Two-dimensional H in a strip of width 6, odd in x and z: a lower bound from the local energy, built term by term

An electron moves in the xz plane at distance r from a charge 1 fixed at the origin, and at distance ρ from the z axis. A hard wall confines it to ρ ≤ 3. E is the lowest level that is odd in x and z. In atomic units
  H = −∇²/2 + V, with V = −1/r.
A large variational calculation gives E ≈ 0.316592 (computed). The task is to prove a lower bound without a basis set.

The configurations are 0 ≤ ρ ≤ r with ρ ≤ 3. The lowest state is unique and has no nodes beyond those that its symmetry forces, so it is χ times a function of r and ρ², where χ = xz. As ∇²χ = 0, ∇²(χf) = χΔf, where Δf = ∇²f + 2∇χ·∇f/χ. Then, off the axis,
  |∇r|² = 1, |∇ρ|² = 1, ∇r·∇ρ = ρ/r, Δr = 5/r, Δρ = 2/ρ.

The local energy of φ = χ exp(−S) is
  W = Hφ/φ = V + ΔS/2 − |∇S|²/2.
For any state ψ of this form, integration by parts gives ⟨ψ|H − W|ψ⟩ = ∫|∇ψ − ψ∇φ/φ|²/2 ≥ 0, so E ≥ inf W (Barta's inequality). Here S must be finite inside the region. It may have cusps, but no kink across a line, which would add a delta function to W. W is concave in the coefficients of S, so optimizing them is a convex problem with one constraint for each configuration, and only a few constraints are active. Adding a multiple of f to S changes W at the rate Δf/2 − ∇S·∇f. It can raise the best bound by at most its coefficient times the sum of these rates, weighted by the active constraints' Lagrange multipliers. Limits are for ε → 0⁺. Where W diverges, the constraint is that its leading coefficient is not negative, and the rates are those of that coefficient. The rates use the printed coefficients. Multipliers and optimized values are only computed. The multipliers add up to 1, apart from those where W diverges, and negligible ones are left out. “Proved” means that W ≥ the bound, with its denominators cleared, was verified rigorously for all configurations by Bernstein subdivision. Proved bounds are rounded down, and the gaps and their percentages come from the bounds and E as printed.

Start with S = αr + β ln(9 − ρ²), for which
  W = (5α − 2)/(2r) − α²/2 − 3β/(9 − ρ²) + 2αβρ²/(r(9 − ρ²)) − 2(β² + β)ρ²/(9 − ρ²)².
With β = −0.94 and α = 0.46, E ≥ 0.205 is proved, which leaves a gap of 0.11 to the computed E.
At the optimum, the active constraints are:
  (1) r = 1.98, ρ = 1.98 (perpendicular to the axis): multiplier 0.89
  (2) r = 1/ε, ρ = 0 (far away, along the axis): W → −α²/2 − β/3, multiplier 0.11
Constraint (1) lies on r = ρ, where
  W = (5α − 2)/(2ρ) − 3β/(9 − ρ²) − 2βρ²/(9 − ρ²)² − (α − 2βρ/(9 − ρ²))²/2.

Each new term comes from a scan of simple ones, with constants sized from the variational wave function. Every candidate in turn is added, with all the coefficients roughly optimized, and one is picked by how much of the gap it closes, with a penalty for a long Δf. The other candidates shown are sampled afterwards, favouring those that gain, but leaving out any that beat it or nearly tie. Pairs of the candidates shown are tried too, though some may be skipped. A pair is kept only if it looks clearly better than those tried that include the term picked and have no tiny coefficient. The search also tries dropping a term that it added earlier, or changing any constant in it. These tries are reported only when they are adopted.

Round 1. About 55 candidates are tried for a term γf, including these:
  f = ρ², Δf = 6.
  f = ρ⁴/r², Δf = 20ρ²/r² − 20ρ⁴/r⁴.
  f = ρ⁴/(1 + r)³, Δf = 20ρ²/(1 + r)³ − 39ρ⁴/(r(1 + r)⁴) + 12ρ⁴/(1 + r)⁵.
  f = ρ⁴/r, Δf = 20ρ²/r − 11ρ⁴/r³.
  f = ln(3 + r² − ρ²), Δf = 6/(3 + r² − ρ²) − 4r²/(3 + r² − ρ²)² + 4ρ²/(3 + r² − ρ²)².
With all the coefficients optimized again:
  f | rates at (1), (2) | weighted sum | best γ | bound
  ρ² | −1.7, 3 | −1.2 | −0.0062 | 0.213
  ρ⁴/r² | −4.7, 0 | −4.2 | −0.011 | 0.237
  ρ⁴/(1 + r)³ | −0.75, 0 | −0.67 | −0.071 | 0.237
  ρ⁴/r | −5.1, 0 | −4.5 | −0.0080 | 0.226
  ln(3 + r² − ρ²) | 1, 0 | 0.89 | 0.056 | 0.248
Keep ln(3 + r² − ρ²), so that S = αr + β ln(9 − ρ²) + γ ln(3 + r² − ρ²).
With γ = 0.06, β = −1 and α = 0.4, E ≥ 0.245 is proved, which leaves a gap of 0.072.
At the optimum, the active constraints are:
  (1) r = 7, ρ = 0 (along the axis): multiplier 0.9
  (2) r = 1.7, ρ = 1.63 (at 74° to the axis): multiplier 0.1
  (3) r = 3, ρ = 3 − ε (at the wall, perpendicular to the axis): ε²W → −β²/2 − β/2, multiplier 0.63
Constraint (1) lies on ρ = 0, where
  W = (5α − 2)/(2r) − β/3 + 3γ/(3 + r²) − 2γr²/(3 + r²)² − (α + 2γr/(3 + r²))²/2.

Round 2. About 55 candidates are tried for a term δf, including these:
  f = ρ⁴/r.
  f = rρ²/(10 + r²), Δf = 6r/(10 + r²) + 9ρ²/(r(10 + r²)) − 24rρ²/(10 + r²)² + 8r³ρ²/(10 + r²)³.
  f = r²ρ²/(5 + r²), Δf = 6r²/(5 + r²) + 20ρ²/(5 + r²) − 28r²ρ²/(5 + r²)² + 8r⁴ρ²/(5 + r²)³.
  f = ρ⁶/r⁵, Δf = 42ρ⁴/r⁵ − 55ρ⁶/r⁷.
  f = r²ρ²/(50 + r²), Δf = 6r²/(50 + r²) + 20ρ²/(50 + r²) − 28r²ρ²/(50 + r²)² + 8r⁴ρ²/(50 + r²)³.
  f = ρ²/(r(10 + r)), Δf = 6/(r(10 + r)) − 7ρ²/(r³(10 + r)) − 7ρ²/(r²(10 + r)²) + 2ρ²/(r(10 + r)³).
With all the coefficients optimized again:
  f | rates at (1), (2), (3) | weighted sum | best δ | bound
  ρ⁴/r | 0, 0.77, 0 | 0.077 | no gain (meaning under about 1% of what is left to gain)
  rρ²/(10 + r²) | 0.36, 0.15, 0 | 0.34 | 0.10 | 0.253
  r²ρ²/(5 + r²) | 2.7, 1.2, 0 | 2.6 | 0.026 | 0.285
  ρ⁶/r⁵ | 0, −3.0, 0 | −0.3 | no gain
  r²ρ²/(50 + r²) | 1.5, 0.32, 0 | 1.4 | 0.10 | 0.287
  ρ²/(r(10 + r)) | 0.025, −0.10, 0 | 0.013 | 0.21 | 0.250
Keep r²ρ²/(50 + r²), so that S = αr + β ln(9 − ρ²) + γ ln(3 + r² − ρ²) + δr²ρ²/(50 + r²).
With δ = 0.1, γ = 0.1, β = −0.93 and α = 0.456, E ≥ 0.285 is proved, which leaves a gap of 0.032.
At the optimum, the active constraints are:
  (1) r = 2.8, ρ = 0 (along the axis): multiplier 0.706
  (2) r = 2.75, ρ = 2.4 (at 61° to the axis): multiplier 0.29
  (3) r = 33, ρ = 2.6 (at 5° to the axis): multiplier 0.004

Round 3. About 50 candidates are tried for a term ηf, including these:
  f = rρ²/(1 + r), Δf = 6r/(1 + r) + 9ρ²/(r(1 + r)) − 11ρ²/(1 + r)² + 2rρ²/(1 + r)³.
  f = r²ρ²/(5 + r²).
  f = ρ²/(5 + r²), Δf = 6/(5 + r²) − 20ρ²/(5 + r²)² + 8r²ρ²/(5 + r²)³.
  f = r²/(5 + r²), Δf = 20(15 + r²)/(5 + r²)³.
  f = ρ².
One more from the sample is left out, because its weighted sum of rates is unreliable.
With all the coefficients optimized again:
  f | rates at (1), (2), (3) | weighted sum | best η | bound
  rρ²/(1 + r) | 2.2, −4.6, −11 | 0.18 | 0.018 | 0.2872
  r²ρ²/(5 + r²) | 1.83, −4.04, −11.0 | 0.076 | no gain
  ρ²/(5 + r²) | 0.23, −0.40, −0.0098 | 0.046 | 0.10 | 0.2905
  r²/(5 + r²) | 0.022, −0.20, −0.00018 | −0.042 | −0.43 | 0.3028
  ρ² | 3, −6.0, −11 | 0.33 | 0.012 | 0.2881
Keep r²/(5 + r²), so that S = αr + β ln(9 − ρ²) + γ ln(3 + r² − ρ²) + δr²ρ²/(50 + r²) + ηr²/(5 + r²).
With η = −0.43, δ = 0.08, γ = 0.12, β = −0.944 and α = 0.547, E ≥ 0.3023 is proved, which leaves a gap of 0.014.
At the optimum, the active constraints are:
  (1) r = 2.93, ρ = 2.33 (at 53° to the axis): multiplier 0.38
  (2) r = 3.74, ρ = 0 (along the axis): multiplier 0.35
  (3) r = 1.5, ρ = 0 (along the axis): multiplier 0.22
  (4) r = 4.4, ρ = 1.6 (at 21° to the axis): multiplier 0.05

Round 4. About 50 candidates are tried for a term ζf, including these:
  f = ρ⁴/(10 + r²), Δf = 20ρ²/(10 + r²) − 28ρ⁴/(10 + r²)² + 8r²ρ⁴/(10 + r²)³.
  f = ρ⁴, Δf = 20ρ².
  f = ρ⁴/r.
  f = r², Δf = 12. It makes ε²W → −2ζ² at r = 1/ε, ρ = 0, so ζ = 0.
With all the coefficients optimized again:
  f | rates at (1), (2), (3), (4) | weighted sum | best ζ | bound
  ρ⁴/(10 + r²) | −1.9, 0, 0, 0.43 | −0.70 | −0.014 | 0.3087
  ρ⁴ | −32, 0, 0, 14 | −11 | −0.00061 | 0.3070
  ρ⁴/r | −12, 0, 0, 2.9 | −4.4 | −0.0020 | 0.3081
Keep ρ⁴/(10 + r²), so that S = αr + β ln(9 − ρ²) + γ ln(3 + r² − ρ²) + δr²ρ²/(50 + r²) + ηr²/(5 + r²) + ζρ⁴/(10 + r²).
With ζ = −0.014, η = −0.43, δ = 0.07, γ = 0.1, β = −0.991 and α = 0.5468, E ≥ 0.3084 is proved, which leaves a gap of 0.0082.
At the optimum, the active constraints are:
  (1) r = 3.47, ρ = 1.71 (at 30° to the axis): multiplier 0.63
  (2) r = 1.43, ρ = 0.87 (at 37° to the axis): multiplier 0.18
  (3) r = 3.07, ρ = 1.87 (at 38° to the axis): multiplier 0.15
  (4) r = 2.84, ρ = 2.69 (at 71° to the axis): multiplier 0.04

Round 5. About 45 candidates are tried for a term κf, including these:
  f = ρ⁴/r³, Δf = 20ρ²/r³ − 27ρ⁴/r⁵.
  f = r²ρ²/(5 + r²).
  f = ρ²/(50 + r²), Δf = 6/(50 + r²) − 20ρ²/(50 + r²)² + 8r²ρ²/(50 + r²)³.
  f = ρ²/(r(10 + r)).
  f = ρ⁴/(r³(10 + r)), Δf = 20ρ²/(r³(10 + r)) − 27ρ⁴/(r⁵(10 + r)) − 7ρ⁴/(r⁴(10 + r)²) + 2ρ⁴/(r³(10 + r)³).
  f = ρ⁴/r.
With all the coefficients optimized again:
  f | rates at (1), (2), (3), (4) | weighted sum | best κ | bound
  ρ⁴/r³ | 0.22, 1.1, 0.097, −4.4 | 0.18 | 0.0034 | 0.3093
  r²ρ²/(5 + r²) | 0.14, 1.2, −0.38, −12 | −0.23 | −0.0050 | 0.3097
  ρ²/(50 + r²) | −0.00078, 0.040, −0.016, −0.25 | −0.0057 | −0.18 | 0.3095
  ρ²/(r(10 + r)) | −0.00093, 0.066, −0.024, −0.25 | −0.0023 | −0.071 | 0.3088
  ρ⁴/(r³(10 + r)) | 0.016, 0.095, 0.0072, −0.31 | 0.016 | 0.036 | 0.3093
  ρ⁴/r | 3.0, 3.5, 1.8, −61 | 0.35 | 0.011 | 0.3110
Keep ρ⁴/r, so that S = αr + β ln(9 − ρ²) + γ ln(3 + r² − ρ²) + δr²ρ²/(50 + r²) + ηr²/(5 + r²) + ζρ⁴/(10 + r²) + κρ⁴/r.
With κ = 0.012, ζ = −0.087, η = −0.42, δ = 0.075, γ = 0.114, β = −0.9897 and α = 0.5398, E ≥ 0.3107 is proved, which leaves a gap of 0.0059.
At the optimum, the active constraints are:
  (1) r = 3.47, ρ = 1.62 (at 28° to the axis): multiplier 0.797
  (2) r = 1.4, ρ = 0 (along the axis): multiplier 0.08
  (3) r = 1.3, ρ = 1.3 (perpendicular to the axis): multiplier 0.07
  (4) r = 2.94, ρ = 2.67 (at 65° to the axis): multiplier 0.05
  (5) r = 15.7, ρ = 2.7 (at 10° to the axis): multiplier 0.003

Round 6. About 40 candidates are tried for a term νf, including these:
  f = ρ⁴.
  f = ρ⁴/(50 + r²), Δf = 20ρ²/(50 + r²) − 28ρ⁴/(50 + r²)² + 8r²ρ⁴/(50 + r²)³.
  f = ρ²/(r(3 + r)), Δf = 6/(r(3 + r)) − 7ρ²/(r³(3 + r)) − 7ρ²/(r²(3 + r)²) + 2ρ²/(r(3 + r)³).
  f = ρ⁶/r⁵.
  f = ρ⁴/r².
  f = r²/(10 + r²), Δf = 40(30 + r²)/(10 + r²)³.
With all the coefficients optimized again:
  f | rates at (1), (2), (3), (4), (5) | weighted sum | best ν | bound
  ρ⁴ | 13, 0, 10, −180, −210 | 1.4 | 0.00041 | 0.3113
  ρ⁴/(50 + r²) | 0.196, 0, 0.181, −3.01, −0.692 | 0.016 | 0.069 | 0.3117
  ρ²/(r(3 + r)) | 0.0137, 0.487, −0.389, −0.428, −0.0530 | 0.0011 | no gain
  ρ⁶/r⁵ | 0.14, 0, −5.8, −3.9, −0.0020 | −0.49 | −0.0060 | 0.3118
  ρ⁴/r² | 0.87, 0, −2.0, −15, −0.83 | −0.20 | −0.0060 | 0.3118
  r²/(10 + r²) | −0.037, 0.28, 0.25, −0.41, −0.0052 | −0.010 | −0.27 | 0.3123
Keep r²/(10 + r²), so that S = αr + β ln(9 − ρ²) + γ ln(3 + r² − ρ²) + δr²ρ²/(50 + r²) + ηr²/(5 + r²) + ζρ⁴/(10 + r²) + κρ⁴/r + νr²/(10 + r²).
With ν = −0.3, κ = 0.013, ζ = −0.092, η = −0.3, δ = 0.071, γ = 0.122, β = −0.9896 and α = 0.574, E ≥ 0.3121 is proved, which leaves a gap of 0.0045.

In all, S = 0.574r − 0.9896 ln(9 − ρ²) + 0.122 ln(3 + r² − ρ²) + 0.071r²ρ²/(50 + r²) − 0.3r²/(5 + r²) − 0.092ρ⁴/(10 + r²) + 0.013ρ⁴/r − 0.3r²/(10 + r²)
gives E ≥ 0.3121. The gap is 4.0% of the first one. Optimized, all the terms give 0.3123, and leaving out one that was added earlier would give:
  without ln(3 + r² − ρ²): 0.295
  without r²ρ²/(50 + r²): 0.253
  without r²/(5 + r²): 0.3089
  without ρ⁴/(10 + r²): 0.3094
  without ρ⁴/r: 0.3099